Weighted clusters for the spin-1/2 Heisenberg model on a bond-depleted square lattice, J = (1, 1, 1, 1)

Spins 1/2 sit on an infinite square lattice with 1/6 of its bonds removed. Its 2D cell has six sites (A1, A2, B1, B2, C1, C2), and B2(1,0) is B2 shifted by (1,0) cells. Each cell's ten bonds form four symmetry classes:
class 1, J₁ = 1: B1–B2, B1–B2(1,0) (making chains)
class 2, J₂ = 1: A1–C2, A1–C2(1,0), A2–C1, A2–C1(−1,0) (making chains)
class 3, J₃ = 1: A1–C1, A2–C2 (making dimers)
class 4, J₄ = 1: A1–B1, A2–B2(0,−1) (making dimers)
H = Σ J Sᵢ·Sⱼ counts each bond once, with ħ = 1. Bound the ground-state energy per site, e.

Bounds are rounded outwards (lower ones down, upper ones up). Unless stated otherwise, gaps and percentages come from the printed numbers.

Let c₁, c₂, c₃, c₄ be the means of ⟨S·S⟩ over each class. Then e = (1/3)c₁ + (2/3)c₂ + (1/3)c₃ + (1/3)c₄. Adding angular momenta shows 2c₂ + c₃ ≥ −5/4 on a three-arm star (A1, C1, C2, C2(1,0)), 2c₁ + c₄ ≥ −5/4 on a three-arm star (B1, A1, B2, B2(1,0)) and 2c₂ + c₃ + c₄ ≥ −3/2 on a four-arm star (A1, B1, C1, C2, C2(1,0)). Multiplying by 1/6, 1/6 and 1/6 and summing gives e ≥ −0.6667.

Any state bounds e from above. These repeat a unit along the given cell vectors, perhaps with commuting or disjoint gates on top, so that interval arithmetic can evaluate them on the infinite lattice.
optimized unit | repeated by | e ≤
twelve unentangled spins | (1,0) (0,2) | −0.4166
twelve spins with 20 commuting gates exp(−iθSᶻSᶻ), one a bond, in local axes | (1,0) (0,2) | −0.5567
one 15-site and one 9-site cluster | (2,0) (1,−2) | −0.5421
one 15-site and one 9-site cluster joined by three 4-site, two 3-site and one 2-site gate | (2,0) (1,−2) | −0.5774

For Anderson's cluster bound, spread one cell's total couplings, 2 for c₁, 4 for c₂, 2 for c₃ and 2 for c₄, over the matching terms in a cluster, to make an operator W. Averaged over its symmetry copies, ⟨W⟩ = 6e in the ground state, so e ≥ λ/6 for its lowest eigenvalue λ. The weights can be tuned, and other terms added with weights that cancel over equivalent places, since neither changes that average. These are four of 34 clusters tried with tuned weights, each the best trade-off of bound and simplicity in its size range, except IV, picked as a weaker contrast:
I, A1 with three of its four neighbours and four further sites: A1, B1, C2, C2(1,0), A2, A2(1,0), B2, B2(1,0)
II, a class-2 bond with its five neighbours and three further sites: A1, C2, A2, C1, B1, A1(−1,0), C2(1,0), A2(1,0), B2, B2(1,0)
III, A1 with its four neighbours and eight further sites: A1, B1, C1, C2, C2(1,0), A2, A2(1,0), B2, B2(1,0), A1(1,0), A1(−1,0), B1(1,0), B1(−1,0)
IV, a class-3 bond with its five neighbours and six further sites: A1, C1, B1, A2, A2(1,0), C2, C2(1,0), B2(0,−1), B2(1,−1), B2, B2(1,0), B1(1,−1), B1(−1,−1)

The table has certified lower bounds on e, with the number of free weights in brackets. The gap is from a row's best bound to the best trial state's energy, relative to that energy's magnitude, 0.5774.
cluster | sites | bonds by class | equal weights | tuned weights | added pair terms | added four-site terms | gap | seconds
I | 8 | 2+2+2+1 | −0.6924 | none free | none free | none free | 20% | <0.1
II | 10 | 2+5+3+1 | −0.6675 | −0.6298 (7) | −0.6257 (22) | not run | 8.4% | 0.3
III | 13 | 4+6+3+3 | −0.6717 | −0.6204 (5) | −0.6142 (13) | not run | 6.4% | 2
IV | 13 | 4+4+3+3 | −0.6855 | −0.6369 (4) | −0.6272 (13) | not run | 8.6% | 2
On III, tuned weights close 54% of the gap from −0.6717 and added pair terms 6.6%. The 10 sites of II beat the 13 of IV by 0.0015.

Number the sites of III from 1 to 13. Each row's terms share its weight evenly.
for | terms | equal weight | mean in a ground state of that W | tuned weight
c₁ | 2–8, 2–9 | 1 | −0.402 | 1.7
c₁ | 8–13, 9–12 | 1 | −0.402 | 0.3
c₂ | 1–4, 1–5 | 4/3 | −0.335 | 3.1
c₂ | 3–6, 3–7 | 4/3 | −0.412 | 0.4
c₂ | 4–11, 5–10 | 4/3 | −0.337 | 0.5
c₃ | 1–3 | 2/3 | −0.357 | 1.5
c₃ | 4–6, 5–7 | 4/3 | −0.465 | 0.5
c₄ | 1–2 | 2/3 | −0.319 | 2
c₄ | 10–12, 11–13 | 4/3 | −0.532 | 0
Equal weights let c₄ be −0.532 on 10–12 but −0.319 on the equivalent 1–2. Tuning gives these two terms the weights 0 and 2.0, and both means become −0.334 in a mixture of the tuned W's lowest states. For total Sᶻ = 1/2, 3/2, 5/2, 7/2, 9/2, W's lowest levels are −3.7232, −3.6821, −3.5709, −3.2162, −2.7142, and no other sector goes below the least of them. With these rounded weights, interval Cholesky factorization proves W ≥ −3.7232, so e ≥ −0.6206. The table's −0.6204 comes from a separate certificate, with the weights tuned to seven decimals.

That optimum still tells apart operators that the lattice makes equivalent. Added terms equalize the sets (a), (b) and (c) in turn, each the best of up to four tried, using three of the eight further free weights.
set | added terms | mean just before its turn | weight
(a) | S·S on 2–12, 2–13 | 0.206 | −0.71
(a) | S·S on 8–9 | 0.234 | 0.71
(b) | S·S on 1–10, 1–11 | 0.189 | −0.24
(b) | S·S on 6–7 | 0.237 | 0.24
(c) | S·S on 1–6, 1–7 | 0.210 | −0.3
(c) | S·S on 6–11, 7–10 | 0.232 | 0.3
The nine earlier weights are now 1.94, 0.06, 2.98, 0.46, 0.56, 1.52, 0.48, 1.98, 0.02. With this rounding, W ≥ −3.6892, so e ≥ −0.6149, a gain of 0.0057. With unrounded weights, the three steps bring 52%, 36% and 11% of the gain (99% in all, owing to rounding). The table's −0.6142 comes from a separate certificate, with all 13 free weights tuned to seven decimals.

The best lower bound is the table's entry for III with added pair terms, whose certificate isn't printed. So −0.6142 ≤ e ≤ −0.5774, which is 0.1608 to 0.1976 below the unentangled state's −0.4166. Quantum Monte Carlo on 960 sites at temperature 1/40 gives an uncertified −0.5847 ± 0.0001, 80% of the way from the lower bound to the upper.
uncertified mean | optimum of cluster III | best trial state | difference × coefficient in e
c₁ | −0.4117 | −0.3776 | 0.0114
c₂ | −0.3624 | −0.3403 | 0.0147
c₃ | −0.3836 | −0.3769 | 0.0022
c₄ | −0.3223 | −0.2973 | 0.0083
The last column adds up to 0.0366, which differs from cluster III's gap of 0.0368 owing to rounding.

Retuning cluster III, without added terms, at other values of J₃ gives these bounds, beside its uncertified means:
J₃ | e ≥ | c₁ | c₂ | c₃ | c₄
0.25 | −0.5491 | −0.41 | −0.42 | −0.18 | −0.35
0.5 | −0.5671 | −0.41 | −0.41 | −0.25 | −0.35
0.75 | −0.5911 | −0.42 | −0.39 | −0.32 | −0.34
1.25 | −0.6546 | −0.42 | −0.34 | −0.44 | −0.32
1.5 | −0.6931 | −0.43 | −0.31 | −0.49 | −0.30
2 | −0.7810 | −0.43 | −0.26 | −0.56 | −0.26
Used as a trial state at another J₃, the original ground state has energy e + ((1/3)c₃)(J₃ − 1), which can't be below that row's bound. Since e ≤ −0.5774, J₃ = 2 gives c₃ ≥ (−0.7810 + 0.5774)/(1/3) ≥ −0.611 and J₃ = 0.25 gives c₃ ≤ (−0.5491 + 0.5774)/(−0.25) ≤ −0.113.